A spin-6 Bose gas with collision energies 0, 1, 3, 3, 6, 6, 7: bounds for all particle numbers

N bosons of spin f = 6 share one spatial mode, so each has 13 states. With n_F the number of pairs of total spin F = 0, 2, 4, 6, 8, 10, 12,
H = n₂ + 3 n₄ + 3 n₆ + 6 n₈ + 6 n₁₀ + 7 n₁₂.
Bound the ground-state energy E_N for every N, and the energy per pair e = lim 2E_N/N².

Bounds are rounded outwards (lower ones down, upper ones up), and the certificate's constant and x_F terms down. Gaps and percentages come from the printed numbers.

The energy per pair is linear in the fractions x_F of pairs with each F, and any condensate bounds it from above. In one Zeeman state the x_F are squared Clebsch–Gordan coefficients, and the energies are about 7 for |6⟩, 6.522 for |5⟩, 6.410 for |4⟩, 5.579 for |3⟩, 5.303 for |2⟩, 4.885 for |1⟩ and 4.716 for |0⟩. The lowest has x = (1/13, 14/143, 252/2431, 400/3553, 350/2717, 15876/96577, 30492/96577). Among all superpositions of two Zeeman states, the following have the two lowest interior minima. The state √p |6⟩ + √(1 − p) |−6⟩ has at most 7 p² + 7 (1 − p)² + 3.18216 p(1 − p), which is at most 4.2956 at p = 1/2. The state √p |1⟩ + √(1 − p) |−1⟩ has at most 4.88540 p² + 4.88540 (1 − p)² + 8.33355 p(1 − p), which is at most 4.5261 at p = 1/2. A search over all 13 amplitudes finds nothing below the best of these, so e ≤ 4.2956, with x ≈ (0.07692, 0.24176, 0.14399, 0.03406, 0.00318, 0.00009, 0.50000).

For k = 1, …, 12, the rank-k multipole's square, N + 2 Σ R_k(F) n_F with the 6j symbol R_k(F) = 13{6 6 F; 6 6 k}, isn't negative. So G_k = Σ R_k(F) x_F ≥ −1/(N − 1), which tends to 0. Minimizing over the x_F under such conditions bounds e from below. Start from e ≥ 0 at x₀ = 1, and each time impose the violated one that gains most. Only the closest runners-up are named, and bounds come from the unrounded minima.
1. G₁ = (−42 x₀ − 39 x₂ − 32 x₄ − 21 x₆ − 6 x₈ + 13 x₁₀ + 36 x₁₂)/42 is −1 there. Imposing G₁ ≥ 0 gives e ≥ 3.7692, at x₀ = 6/13 and x₁₂ = 7/13. In its place, G₃ (which was −1.0) would give 2.0625, G₅ (which was −1.0) would give 1.3988 and G₁₁ (which was −1.0) would give 1.0000.
2. G₅ = (−5236 x₀ − 578 x₂ + 2320 x₄ − 903 x₆ − 930 x₈ + 1749 x₁₀ + 484 x₁₂)/5236 is −7/17 there. Imposing G₅ ≥ 0 gives e ≥ 4.1332, at x₂ ≈ 0.472, x₄ ≈ 0.009 and x₁₂ ≈ 0.519. In its place, G₁₁ (which was −0.46) would give 4.1199, G₃ (which was −0.25) would give 4.0275 and G₇ (which was −0.46) would give 4.0242.
3. G₁₀ = (624036 x₀ − 222870 x₂ − 20976 x₄ + 254541 x₆ + 77694 x₈ + 4981 x₁₀ + 36 x₁₂)/624036 is −0.169 there. Imposing G₁₀ ≥ 0 gives e ≥ 4.2805, at x₀ ≈ 0.0912, x₂ ≈ 0.2404, x₄ ≈ 0.1596 and x₁₂ ≈ 0.5088. In its place, G₈ (which was −0.22) would give 4.2615.
4. G₃ = (−308 x₀ − 184 x₂ + 19 x₄ + 140 x₆ + 58 x₈ − 132 x₁₀ + 121 x₁₂)/308 is −0.0251 there. Imposing G₃ ≥ 0 gives e ≥ 4.2881, at x₀ ≈ 0.077, x₂ ≈ 0.243, x₄ ≈ 0.143, x₆ ≈ 0.036 and x₁₂ ≈ 0.501. In its place, G₁₁ (which was −0.014) would give 4.2881.
All 12 now hold. As Σ x_F = 1,
x₂ + 3 x₄ + 3 x₆ + 6 x₈ + 6 x₁₀ + 7 x₁₂ ≥ 4.28808 + 2.8147 G₁ + 1.9498 G₅ + 0.77925 G₁₀ + 0.30283 G₃ + 2.30629 x₈ + 0.31296 x₁₀,
so for every N, 4.28808 N(N − 1) − 5.84658 N ≤ 2E_N ≤ 4.2956 N(N − 1). This certificate is rounded. The unrounded one, which isn't printed, proves the stronger 4.2881.

Unrounded, the best condensate has, for k ≤ 8, G₁ = 0, G₂ ≈ 0.63, G₃ = 0, G₄ ≈ 0.21, G₅ = 0, G₆ ≈ 0.034, G₇ = 0, G₈ ≈ 0.0024. With its energy rounded up to 4.2956, the excess of 0.00752 over 4.28808 comes from the certificate's terms (multiplier times value in the unrounded state), led by 2.30629·0.00318 for x₈ (98%). The other 2% is rounding and smaller terms.

Any q of the bosons have at least the q-particle ground energy, so that energy per pair also bounds e. It can be taken for the plain H, or after subtracting the best multiples of the G_k.
q | levels | e ≥, plain | e ≥, with G_k | gap | time
2 | 7 | 0.0000 | 4.2881 | 0.82% | 1 ms
3 | 25 | 2.9249 | 4.2884 | 0.79% | 0.2 s
4 | 86 | 2.9249 | 4.2905 | 0.56% | 0.5 s
6 | 676 | 3.4935 | 4.2921 | 0.38% | 3 s
Gaps are shares of 474/91 − 4.2956, the gain over the mean pair energy. So 4.2921 ≤ e ≤ 4.2956, with the lower bound from the row q = 6, whose own certificate isn't printed. With the energy capped at that upper bound, the linear program proves that the optimal condensate has 0.075 ≤ x₀ and a spin per boson, √(42 G₁), of at most 0.32.

At finite N, the bounds on E_N are:
N | ≥ (same certificate) | ≥ (linear program at this N) | ≤ (diagonalization) | ≤ (condensate)
4 | 14.0 | 16.7 | 17.6 | 25.8
5 | 28.2 | 31.3 | 35.0 | 43.0
6 | 46.7 | 50.2 | 52.5 | 64.5
8 | 96.6 | 100.4 | 104.5 | 120.3
9 | 128.0 | 131.8 | 138.9 | 154.7